Order of two Bloch levels at k = (0, 0, 1) in a body-centred tetragonal lattice with space group I4mm

A particle in the infinite continuum has H = −∇² + V, with

V = −0.2 C₁ − 0.3 C₂ + 0.2 C₃
C₁ = cos 2z
C₂ = cos x cos z + cos y cos z
C₃ = cos x sin z + cos y sin z

The coordinates are the phases bᵢ·r of the conventional cell's reciprocal basis, so ∇² = ∂x² + ∂y² + 0.25∂z², with energies in units of ħ²b₁²/2m. Reciprocal vectors G = (h, j, l) have integer entries with h + j + l even, and |G|² = h² + j² + 0.25l².

At Bloch vector k = (0, 0, 1), sector A is even under (x, y, z) → (−x, y, z), and odd under (−y, −x, z). Sector B is even under (−x, y, z), and odd under (x, −y, z). Bound their lowest levels, E_A and E_B, and Δ = E_B − E_A.

Bounds are rounded outwards (lower ones down, upper ones up). Percentages and bounds on Δ come from the printed numbers.

Term by term V ≥ −(0.2×1 + 0.3×2 + 0.2×2) = −1.2, and subdividing the cell proves V ≥ v = −0.857.

Sector A has symmetrized waves of kinetic energy 1, 2, 2, …, of which seven are needed.

function | kinetic energy t | mean square
f₁ = cos x − cos y | 1 | 1
f₂ = cos x cos 2z − cos y cos 2z | 2 | 1/2
f₃ = cos 2x cos z − cos 2y cos z | 4.25 | 1/2
f₄ = cos 2x sin z − cos 2y sin z | 4.25 | 1/2
f₅ = cos x cos 4z − cos y cos 4z | 5 | 1/2
f₆ = cos 2x cos 3z − cos 2y cos 3z | 6.25 | 1/2
f₇ = cos 2x sin 3z − cos 2y sin 3z | 6.25 | 1/2

C₁f₁ = f₂
C₂f₁ = (1/2) f₃
C₃f₁ = (1/2) f₄
Vf₁ = −0.2 f₂ − 0.15 f₃ + 0.1 f₄
C₁f₂ = (1/2) f₁ + (1/2) f₅
C₂f₂ = (1/4) f₃ + (1/4) f₆
C₃f₂ = −(1/4) f₄ + (1/4) f₇
Vf₂ = −0.1 f₁ − 0.075 f₃ − 0.05 f₄ − 0.1 f₅ − 0.075 f₆ + 0.05 f₇

So f₁ has energy θ = 1, and squared couplings (after normalization) w₂ = 0.2²/2 = 0.02, w₃ = 0.15²/2 = 0.01125 and w₄ = 0.1²/2 = 0.005. Orthogonal to f₁ and f₂, H ≥ t + v ≥ 2 − 0.857 = 1.143. So E = 0.9731 is a lower bound if the Schur complement of H − E on f₁ and f₂ is nonnegative. Each other function lowers that by at most the product of its couplings over t + v − E, which leaves [[a, b], [b, c]], with
a = 0.0269 − 0.01625/2.4199 ≥ 0.02018
c = 0.51345 − 0.0040625/2.4199 − 0.005/3.1699 − 0.0040625/4.4199 ≥ 0.50927
|b| = |−0.1 − 0.003125/2.4199| ≤ 0.1013
As a > 0 and ac ≥ b², E_A ≥ 0.9731. From above, f₁ + u f₂ has energy (1 − 0.2 u + u²)/(1 + 0.5 u²), and u = 0.2 gives E_A ≤ 0.9804.

Sector B starts at t = 1, 2, 2, …, of which eleven are needed.

function | t | mean square
g₁ = sin y | 1 | 1/2
g₂ = sin y cos 2z | 2 | 1/4
g₃ = cos x sin y sin z | 2.25 | 1/8
g₄ = cos x sin y cos z | 2.25 | 1/8
g₅ = cos x sin y sin 3z | 4.25 | 1/8
g₆ = cos x sin y cos 3z | 4.25 | 1/8
g₇ = sin 2y sin z | 4.25 | 1/4
g₈ = sin 2y cos z | 4.25 | 1/4
g₉ = sin y cos 4z | 5 | 1/4
g₁₀ = sin 2y sin 3z | 6.25 | 1/4
g₁₁ = sin 2y cos 3z | 6.25 | 1/4

C₁g₁ = g₂
C₂g₁ = g₄ + (1/2) g₈
C₃g₁ = g₃ + (1/2) g₇
Vg₁ = −0.2 g₂ + 0.2 g₃ − 0.3 g₄ + 0.1 g₇ − 0.15 g₈
C₁g₂ = (1/2) g₁ + (1/2) g₉
C₂g₂ = (1/2) g₄ + (1/2) g₆ + (1/4) g₈ + (1/4) g₁₁
C₃g₂ = −(1/2) g₃ + (1/2) g₅ − (1/4) g₇ + (1/4) g₁₀
Vg₂ = −0.1 g₁ − 0.1 g₃ − 0.15 g₄ + 0.1 g₅ − 0.15 g₆ − 0.05 g₇ − 0.075 g₈ − 0.1 g₉ + 0.05 g₁₀ − 0.075 g₁₁

Here θ = 1, and w₂ = 0.2²/2 = 0.02, w₃ = 0.2²/4 = 0.01, w₄ = 0.3²/4 = 0.0225, w₇ = 0.1²/2 = 0.005 and w₈ = 0.15²/2 = 0.01125. Keeping g₁ and g₂, with E = 0.902 below 2 − 0.857:
a = 0.098 − 0.0325/0.491 − 0.01625/2.491 ≥ 0.0252
c = 0.549 − 0.008125/0.491 − 0.0121875/2.491 − 0.005/3.241 − 0.0040625/4.491 ≥ 0.5251
|b| = |−0.1 − 0.00625/0.491 − 0.003125/2.491| ≤ 0.114
As a > 0 and ac ≥ b², E_B ≥ 0.902. From above, g₁ + u g₂ has energy (1 − 0.2 u + u²)/(1 + 0.5 u²), and u = 0.2 gives E_B ≤ 0.981.

So far −0.0784 ≤ Δ ≤ 0.0079, which leaves the order open. Now let P project on a sector's n functions of least kinetic energy, listed above or not. Ritz's upper bound ignores the rest. Schur's lower bound keeps the couplings to them, but lowers V to −0.857 among them. Aronszajn's lowers W = V + 0.857 ≥ 0 to WP(PWP)⁻¹PW, and also bounds the second level, which Temple's inequality needs.

sector | n | Ritz (upper) | Schur | Aronszajn | Temple | (upper − best lower)/splitting | time
A | 1 | 1.000 | 0.908 | 0.915 | 0.746 | 294% | 4 ms
A | 3 | 0.9804 | 0.9731 | 0.9732 | 0.9628 | 25% | 4 ms
A | 8 | 0.974939 | 0.974862 | 0.974863 | 0.974595 | 0.26% | 4 ms
A | 19 | 0.97487398 | 0.97487388 | 0.97487388 | 0.97487317 | 0.00035% | 4 ms
B | 1 | 1.00 | 0.86 | 0.87 | 0.51 | 450% | 3 ms
B | 3 | 0.981 | 0.900 | 0.909 | 0.850 | 249% | 2 ms
B | 9 | 0.94650 | 0.94588 | 0.94590 | 0.94429 | 2.1% | 5 ms
B | 23 | 0.9460022 | 0.9459954 | 0.9459955 | 0.9459512 | 0.023% | 7 ms
B | 56 | 0.94599607 | 0.94599606 | 0.94599606 | 0.94599604 | 3.5×10⁻⁵% | 10 ms

Hence −0.02887792 ≤ Δ ≤ −0.02887781, and B is lower. Among all the levels at this k (uncertified), E_A is band 5 and E_B is shared by bands 3 and 4.

First-order perturbation theory gives Δ = 0, missing the splitting. Second order gives 1 − 0.02/1 − 0.01625/3.25 ≈ 0.97500 for A, which is provably too high, by about 0.44% of |Δ|. For B it gives 1 − 0.02/1 − 0.0325/1.25 − 0.01625/3.25 ≈ 0.94900, which is provably too high, by about 10% of |Δ|.

Against E_B ≈ 0.945996, at n = 9 the Ritz value, 0.946500, is 0.000504 too high and the Schur bound, 0.945885, is 0.000111 too low. The omitted part of the state has mean kinetic energy 5.4 and mean potential −0.11 (uncertified), where the bound assumes −0.857. Giving every omitted function the least of their kinetic energies, 5, makes the Schur bound 0.945808, which multiplies its error by 1.7. Using the floor −1.2 instead makes the Schur bound 0.945818, which multiplies its error by 1.6.